Chiral Rabi model with a Stark term and a Kerr term: bounds on ⟨b†b⟩

A doublet (σz = ±1, σ₊ = σ₋† = |↑⟩⟨↓|) couples to untruncated oscillators a and b. In units of a's quantum,
H = a†a + b†b + σz + 0.5σz a†a + 0.05a†²a² + 1.5(aσ₊ + a†σ₋) + 1.5(b†σ₊ + bσ₋).
Enclose ⟨b†b⟩ in the lowest of the states that H connects to |0,0,↓⟩ (no quanta in a, none in b).

Bounds are rounded outwards (lower ones down, upper ones up), and pivots are rounded down. Widths come from the printed numbers.

aσ₊ annihilates |0,0,↓⟩, and b†σ₊ and a†σ₋ alternately generate |0,0,↓⟩, |0,1,↑⟩, |1,1,↓⟩, |1,2,↑⟩, |2,2,↓⟩, …. In this chain d(n) = ⟨n|H|n⟩ and β(n) = ⟨n−1|H|n⟩², counting sites from 0.
|j,j,↓⟩: d(2j) = j + j − 1 − 0.5j + 0.05j(j−1) = 0.05j² + 1.45j − 1, β(2j) = 2.25j.
|j,j+1,↑⟩: d(2j+1) = j + (j+1) + 1 + 0.5j + 0.05j(j−1) = 0.05j² + 2.45j + 2, β(2j+1) = 2.25(j+1).
Thus d = −1, 2, 0.5, 4.5, 2.1, 7.1, 3.8, 9.8, … and β = 0, 2.25, 2.25, 4.5, 4.5, 6.75, 6.75, 9, ….

The lowest state is a trial state for H + εb†b, whose lowest level therefore obeys E(ε) ≤ E(0) + ε⟨b†b⟩. So E(0) is needed from above, and E(±ε) from below. The state ψ = (200, −123, 121, −52, 35, −12, 6, −2) has Σψ² = 73883 and Σdψ² = −40000 + 30258 + 7320.5 + 12168 + 2572.5 + 1022.4 + 136.8 + 39.2 = 13517.4, and the links subtract 2(24600√2.25 + 14883√2.25 + 6292√4.5 + 1820√4.5 + 420√6.75 + 72√6.75 + 12√9) ≥ 155493.8, so ⟨H⟩ ≤ (13517.4 − 155493.8)/73883 ≤ −1.9216. Its own value of b†b, (15129 + 14641 + 5408 + 2450 + 432 + 108 + 16)/73883 ≈ 0.517, is no bound.

For ε = 0.05, d(2j) = 0.05j² + 1.5j − 1 and d(2j+1) = 0.05j² + 2.5j + 2.05. For any weight q > 0, a link can lower the energy by at most qψ(n)² + (β/q)ψ(n−1)², by a completed square. So H ≥ diag R, with R(n) = d(n) − q(n) − β(n+1)/q(n+1) and q(0) = 0. The weights q(2j) = 1.5j and q(2j+1) = 2.5(j+1) give
R(2j) = 0.05j² + 1.5j − 1 − 1.5j − 0.9 = 0.05j² − 1.9,
R(2j+1) = 0.05j² + 2.5j + 2.05 − 2.5(j+1) − 1.5 = 0.05j² − 1.95.
Beyond site 7, R(n) ≥ R(9) = −1.15 ≥ x = −1.8969, so there the pivots of H − x, eliminated inwards by p(n) = d(n) − x − β(n+1)/p(n+1), are at least q(n). From q(8) = 6, rounding down:
p(7): 11.8969 − 9/6 → 10.3969
p(6): 5.8469 − 9/10.3969 → 4.9812
p(5): 9.1469 − 6.75/4.9812 → 7.7918
p(4): 4.0969 − 6.75/7.7918 → 3.2306
p(3): 6.4969 − 4.5/3.2306 → 5.1039
p(2): 2.4469 − 4.5/5.1039 → 1.5652
p(1): 3.9469 − 2.25/1.5652 → 2.5093
p(0): 0.8969 − 2.25/2.5093 → 0.0002
All are positive, so E(0.05) ≥ −1.8969.

For ε = −0.05, d(2j) = 0.05j² + 1.4j − 1 and d(2j+1) = 0.05j² + 2.4j + 1.95. The same q gives R(2j) = 0.05j² − 0.1j − 1.9 and R(2j+1) = 0.05j² − 0.1j − 2.05. Beyond site 7, R(n) ≥ R(9) = −1.65 ≥ x = −1.9486, and from q(8) = 6:
p(7): 11.5486 − 9/6 → 10.0486
p(6): 5.5986 − 9/10.0486 → 4.7029
p(5): 8.8986 − 6.75/4.7029 → 7.4633
p(4): 3.9486 − 6.75/7.4633 → 3.0441
p(3): 6.3486 − 4.5/3.0441 → 4.8703
p(2): 2.3986 − 4.5/4.8703 → 1.4746
p(1): 3.8986 − 2.25/1.4746 → 2.3727
p(0): 0.9486 − 2.25/2.3727 → 0.0003
So E(−0.05) ≥ −1.9486.

Hence ⟨b†b⟩ ≥ (−1.8969 + 1.9216)/0.05 = 0.494 and ⟨b†b⟩ ≤ (−1.9216 + 1.9486)/0.05 = 0.54. With more digits in the energies, and ⟨b†b⟩ ≈ 0.516 as the scale:
last site kept | ε | lower | upper | width/⟨b†b⟩
3 | ±0.1 | 0.06 | 3.16 | 6.0
3 | ±0.01 | −3.51 | 4.58 | 16
3 | ±0.001 | −39.5 | 40.5 | 155
7 | ±0.1 | 0.484 | 0.552 | 0.13
7 | ±0.01 | 0.507 | 0.526 | 0.037
7 | ±0.001 | 0.45 | 0.58 | 0.25
12 | ±0.1 | 0.485 | 0.551 | 0.13
12 | ±0.01 | 0.5130 | 0.5196 | 0.013
12 | ±0.001 | 0.51593 | 0.51659 | 0.0013

The curvature −E″(0) ≈ 0.65 adds about 0.65|ε| to the width at small ε, while errors in the energies are divided by |ε|. From the row with last site 12 and ε = ±0.001, 0.51593 ≤ ⟨b†b⟩ ≤ 0.51659.